Seven quantum particles joined as a network of 12 bonds: bounds from springs

Seven distinguishable particles of mass 1 move in the three-dimensional continuum at zero total momentum. They are bonded along 14, 15, 17, 24, 26, 27, 34, 35, 36, 46, 47, 57, and H = Σpᵢ²/2mᵢ + Σ_bonds v(r), with ħ = 1. Bound the ground-state energy E for v = √r and v = r⁶.

Bounds are rounded outwards (lower ones down, upper ones up), and the constants in their formulas in the safe direction. Percentages come from the printed numbers.

If the kinetic energy is at least Σap², with each p conjugate to its bond, then E is at least the sum of the lowest levels e(a) of ap² + v. The naive split divides each particle's 1/2m equally among its bonds. Any springs kr²/2 on the bonds give a split that wastes nothing: if their ground state has ⟨r²⟩ = (3/2)D on a bond, then a = kD²/2 and p = Σₗ⟨rₗ·r⟩pₗ/⟨r²⟩ (optimized Hall–Post). In the tables D, a and e are rounded down in turn, and sums count each bond of a row. For k = 1 the normal modes' z = ω² solve z⁶ − 24z⁵ + 233z⁴ − 1168z³ + 3178z² − 4434z + 2471 = 0, and are 1.82, 2.47, 3.77, 4.48, 5.15, 6.31, so Σω = ΣD ≈ 11.76.
bonds | naive a | D | a
14 | 1/6 + 1/10 = 4/15 | 0.96443 | 0.46506
15 | 1/6 + 1/6 = 1/3 | 1.02202 | 0.52226
17 | 1/6 + 1/8 = 7/24 | 0.96128 | 0.46202
24 | 1/6 + 1/10 = 4/15 | 0.93237 | 0.43465
26 | 1/6 + 1/6 = 1/3 | 1.02894 | 0.52935
27 | 1/6 + 1/8 = 7/24 | 0.99700 | 0.49700
34 | 1/6 + 1/10 = 4/15 | 0.95193 | 0.45308
35 | 1/6 + 1/6 = 1/3 | 1.06243 | 0.56437
36 | 1/6 + 1/6 = 1/3 | 1.03363 | 0.53419
46 | 1/10 + 1/6 = 4/15 | 0.93706 | 0.43904
47 | 1/10 + 1/8 = 9/40 | 0.88571 | 0.39224
57 | 1/6 + 1/8 = 7/24 | 0.98411 | 0.48423

For v = √r, scaling gives e(a) ≥ 1.83339 a^(1/5). The best springs obey k ∝ 1/D^(3/4), solved by iteration (0.07 s) and rounded.
bond | naive e | e at k = 1 | tuned k | D | a | e
14 | 1.407 | 1.57310 | 0.93 | 1.00028 | 0.46526 | 1.57323
15 | 1.471 | 1.61002 | 0.88 | 1.08157 | 0.51470 | 1.60533
17 | 1.432 | 1.57103 | 0.93 | 0.99905 | 0.46411 | 1.57245
24 | 1.407 | 1.55196 | 0.96 | 0.96397 | 0.44603 | 1.56001
26 | 1.471 | 1.61437 | 0.87 | 1.08660 | 0.51360 | 1.60464
27 | 1.432 | 1.59413 | 0.9 | 1.04010 | 0.48681 | 1.58754
34 | 1.407 | 1.56491 | 0.93 | 0.99597 | 0.46125 | 1.57051
35 | 1.471 | 1.63518 | 0.84 | 1.14011 | 0.54593 | 1.62435
36 | 1.471 | 1.61731 | 0.87 | 1.09682 | 0.52331 | 1.61067
46 | 1.407 | 1.55509 | 0.95 | 0.97426 | 0.45086 | 1.56337
47 | 1.360 | 1.52042 | 1 | 0.90725 | 0.41155 | 1.53510
57 | 1.432 | 1.58586 | 0.91 | 1.03420 | 0.48665 | 1.58744
Summing over bonds gives E ≥ 17.168 (naive), 18.99338 (k = 1) and 18.99464 (tuned k). Parabolas α + 0.228 kr²/2 that touch v lie above it, so envelope theory gives Σα + (3/2)Σω ≤ 12.054 + 16.846 × √0.228, and E ≤ 20.098. A Gaussian with variances sD has ⟨H⟩ ≤ 4.2114/s + 14.892 s^(1/4), so E ≤ 19.080 at s = 1.1. Write it as exp(−ρ²/4s). Any function of this hyperradius ρ sees at most −0.93587∇² + 7.3064 √ρ in 18 dimensions, the operator that reproduces those terms, so E ≤ 19.063.
Thus 18.99464 ≤ E ≤ 19.063. Relative to the best upper bound, the three splits fall short by 9.9%, 0.37% and 0.36%, and the envelope misses by 5.4%. Tuning the springs closes 2% of the gap left at k = 1.

For v = r⁶, scaling gives e(a) ≥ 4.33859 a^(3/4). The best springs obey k ∝ D², solved by iteration (0.06 s) and rounded.
bond | naive e | e at k = 1 | tuned k | D | a | e
14 | 1.609 | 2.4433 | 0.89 | 1.02541 | 0.46790 | 2.4545
15 | 1.903 | 2.6654 | 0.95 | 1.05890 | 0.53260 | 2.7048
17 | 1.721 | 2.4313 | 0.88 | 1.01968 | 0.45748 | 2.4133
24 | 1.609 | 2.3224 | 0.85 | 0.99435 | 0.42021 | 2.2643
26 | 1.903 | 2.6925 | 0.97 | 1.06537 | 0.55048 | 2.7727
27 | 1.721 | 2.5681 | 0.94 | 1.04646 | 0.51468 | 2.6363
34 | 1.609 | 2.3959 | 0.86 | 1.00776 | 0.43669 | 2.3306
35 | 1.903 | 2.8250 | 1 | 1.08334 | 0.58681 | 2.9088
36 | 1.903 | 2.7109 | 0.97 | 1.06680 | 0.55196 | 2.7783
46 | 1.609 | 2.3400 | 0.85 | 0.99586 | 0.42148 | 2.2695
47 | 1.417 | 2.1503 | 0.79 | 0.95884 | 0.36315 | 2.0296
57 | 1.721 | 2.5184 | 0.91 | 1.02940 | 0.48214 | 2.5103
Summing over bonds gives E ≥ 20.628 (naive), 30.0635 (k = 1) and 30.0730 (tuned k). Parabolas α + 3.98 kr²/2 that touch v lie below it, so envelope theory gives Σα + (3/2)Σω ≥ −11.182 + 16.805 × √3.98, and E ≥ 22.343. A Gaussian with variances sD has ⟨H⟩ ≤ 4.2015/s + 1379.0 s³, so E ≤ 31.382 at s = 0.179. Functions of its hyperradius see at most −0.93367∇² + 0.17412 ρ⁶ in 18 dimensions, so E ≤ 31.002.
Thus 30.0730 ≤ E ≤ 31.002. Relative to the best upper bound, the three splits fall short by 33%, 3.0% and 3.0%, and the envelope misses by 28%. Tuning the springs closes 1% of the gap left at k = 1.